Entropy of a five-state model with exclusions on the square lattice

Each site of the infinite square lattice is in one of the states a, b, c, d, e. Nearest neighbours must form one of the pairs aa, ab, ac, ad, be, in either order. All allowed configurations have weight 1. Bound κ = lim Z^(1/N), where Z sums these weights on a rectangle of N sites with free boundaries. The entropy per site is ln κ.

Bounds are rounded outwards (lower ones down, upper ones up), and the gaps between them come from the printed numbers.

Let λₙ and μₙ be the growth factors of Z per row on an open strip and on a cylinder, with rows of n sites. Building Z column by column instead uses a matrix S that is symmetric, because the weights are mirror symmetric. Rayleigh's principle for S, with half of a strip as trial vector, gives κ^(n−m) ≥ λₙ/λₘ for odd m < n, and tr Sⁿ gives κⁿ ≤ μₙ for even n (Calkin–Wilf).

Each growth factor is the top eigenvalue of a transfer matrix T. Rows equivalent under spatial symmetry or exchanging c with d form one class, as do those joined by a slash, which continue alike. Entry (i, j) sums the weights of all rows of class j that can follow one of class i. Rows that are forbidden, or that nothing can follow, are left out.

Strip of 1, on a, b, c, e: T = [1 1 2 0; 1 0 0 1; 1 0 0 0; 0 1 0 0] has the characteristic factor x⁴ − x³ − 4x² + x + 2, so λ₁ ≈ 2.3623.
Strip of 2, on aa, ab, ac, be: T = [1 2 4 0; 1 1 2 1; 1 1 2 0; 0 1 0 1] has the characteristic factor x⁴ − 5x³ + 6x + 2, so λ₂ ≈ 4.7105. Closing it changes nothing, so μ₂ = λ₂.
Strip of 3, on aaa, aab, aac, aba, abe, aca, bab, bac, beb, cac/cad, ebe: T = [1 2 4 1 0 2 1 4 0 4 0; 1 1 2 1 1 2 0 0 0 0 0; 1 1 2 1 0 2 0 0 0 0 0; 1 2 4 0 0 0 1 4 1 4 0; 0 1 0 0 0 0 1 2 1 0 0; 1 2 4 0 0 0 1 4 0 4 0; 1 0 0 1 2 2 0 0 0 0 1; 1 0 0 1 1 2 0 0 0 0 0; 0 0 0 1 2 0 0 0 0 0 1; 1 0 0 1 0 2 0 0 0 0 0; 0 0 0 0 0 0 1 0 1 0 0] maps (168, 88, 85, 130, 31, 128, 65, 61, 21, 58, 9) to (1611, 843, 812, 1246, 296, 1225, 625, 585, 201, 554, 86), so 296/31 ≤ λ₃ ≤ 625/65. Numerically, λ₃ ≈ 9.5742.
Cylinder of 3, on aaa, aab, aac: T = [1 3 6; 1 2 4; 1 2 4] has the characteristic factor x² − 7x − 3, so μ₃ = (7 + √61)/2 ≈ 7.4051.
Strip of 4, on aaaa, aaab, aaac, aaba, aabe, aaca, abab, abac, abeb, acab, acac/acad, baab, baac, babe, bebe, caac/caad, cabe: T = [1 2 4 2 0 4 2 4 0 4 8 1 4 0 0 4 0; 1 1 2 2 1 4 1 2 0 2 4 0 0 1 0 0 2; 1 1 2 2 0 4 1 2 0 2 4 0 0 0 0 0 0; 1 2 4 1 0 2 1 2 1 2 4 1 4 0 0 4 0; 0 1 0 0 0 0 1 0 1 2 0 1 2 0 0 0 0; 1 2 4 1 0 2 1 2 0 2 4 1 4 0 0 4 0; 1 1 2 1 1 2 1 2 1 2 4 0 0 1 1 0 2; 1 1 2 1 0 2 1 2 1 2 4 0 0 0 0 0 0; 0 0 0 1 1 0 1 2 1 0 0 0 0 1 1 0 2; 1 1 2 1 1 2 1 2 0 2 4 0 0 1 0 0 2; 1 1 2 1 0 2 1 2 0 2 4 0 0 0 0 0 0; 1 0 0 2 2 4 0 0 0 0 0 0 0 0 0 0 0; 1 0 0 2 1 4 0 0 0 0 0 0 0 0 0 0 0; 0 1 0 0 0 0 1 0 1 2 0 0 0 1 1 0 0; 0 0 0 0 0 0 1 0 1 0 0 0 0 1 1 0 0; 1 0 0 2 0 4 0 0 0 0 0 0 0 0 0 0 0; 0 1 0 0 0 0 1 0 1 2 0 0 0 0 0 0 0] maps (97, 58, 55, 66, 15, 66, 48, 46, 14, 48, 45, 27, 26, 12, 4, 25, 11) to (1892, 1126, 1077, 1292, 295, 1278, 946, 893, 273, 928, 879, 523, 508, 232, 78, 493, 216), so 928/48 ≤ λ₄ ≤ 493/25. Numerically, λ₄ ≈ 19.487.
Cylinder of 4, on aaaa, aaab, aaac, abab, abac, abeb, acac/acad, bebe: T = [1 4 8 2 8 0 8 0; 1 3 6 1 4 1 4 0; 1 3 6 1 4 0 4 0; 1 2 4 1 4 2 4 1; 1 2 4 1 4 1 4 0; 0 1 0 1 2 2 0 1; 1 2 4 1 4 0 4 0; 0 0 0 1 0 2 0 1] maps (63, 40, 40, 34, 34, 9, 33, 3) to (1147, 734, 725, 626, 614, 163, 605, 55), so 614/34 ≤ μ₄ ≤ 626/34. Numerically, μ₄ ≈ 18.209.

Each eigenvalue lies between a Rayleigh quotient and the largest ratio (Tv)ᵢ/vᵢ of a positive vector (Collatz–Wielandt), and what follows uses those enclosures unrounded, or the exact values. The table takes the best m, and gives the least gap so far in ln κ over the entropy, Δ ≈ 0.713 per site. The time at n = 5 includes finding μ₅.
n | m | κ ≥ | κ ≤ | gap/Δ | time
2 | 1 | 1.9939 | 2.1704 | 12% | <0.01 s
3 | 1 | 2.0131 | – | 11% | <0.01 s
4 | 3 | 2.0353 | 2.0658 | 2.1% | 0.02 s
5 | 3 | 2.0357 | – | 2.1% | 0.03 s
6 | 5 | 2.0362 | 2.0484 | 0.84% | 0.3 s
7 | 5 | 2.0363 | – | 0.83% | 0.4 s
8 | 7 | 2.0364 | 2.0425 | 0.42% | 11 s

Parity matters here: μ₃^(1/3) = 1.949 is below κ.

Altogether 0.7111 ≤ ln κ ≤ 0.7142. With activities exp(∓0.2) for state a, μ₈ gives κ ≤ 1.7957 and κ ≤ 2.3363. By convexity, with κ ≥ 2.0364, its share ρ of the sites obeys 0.628 ≤ ρ ≤ 0.687.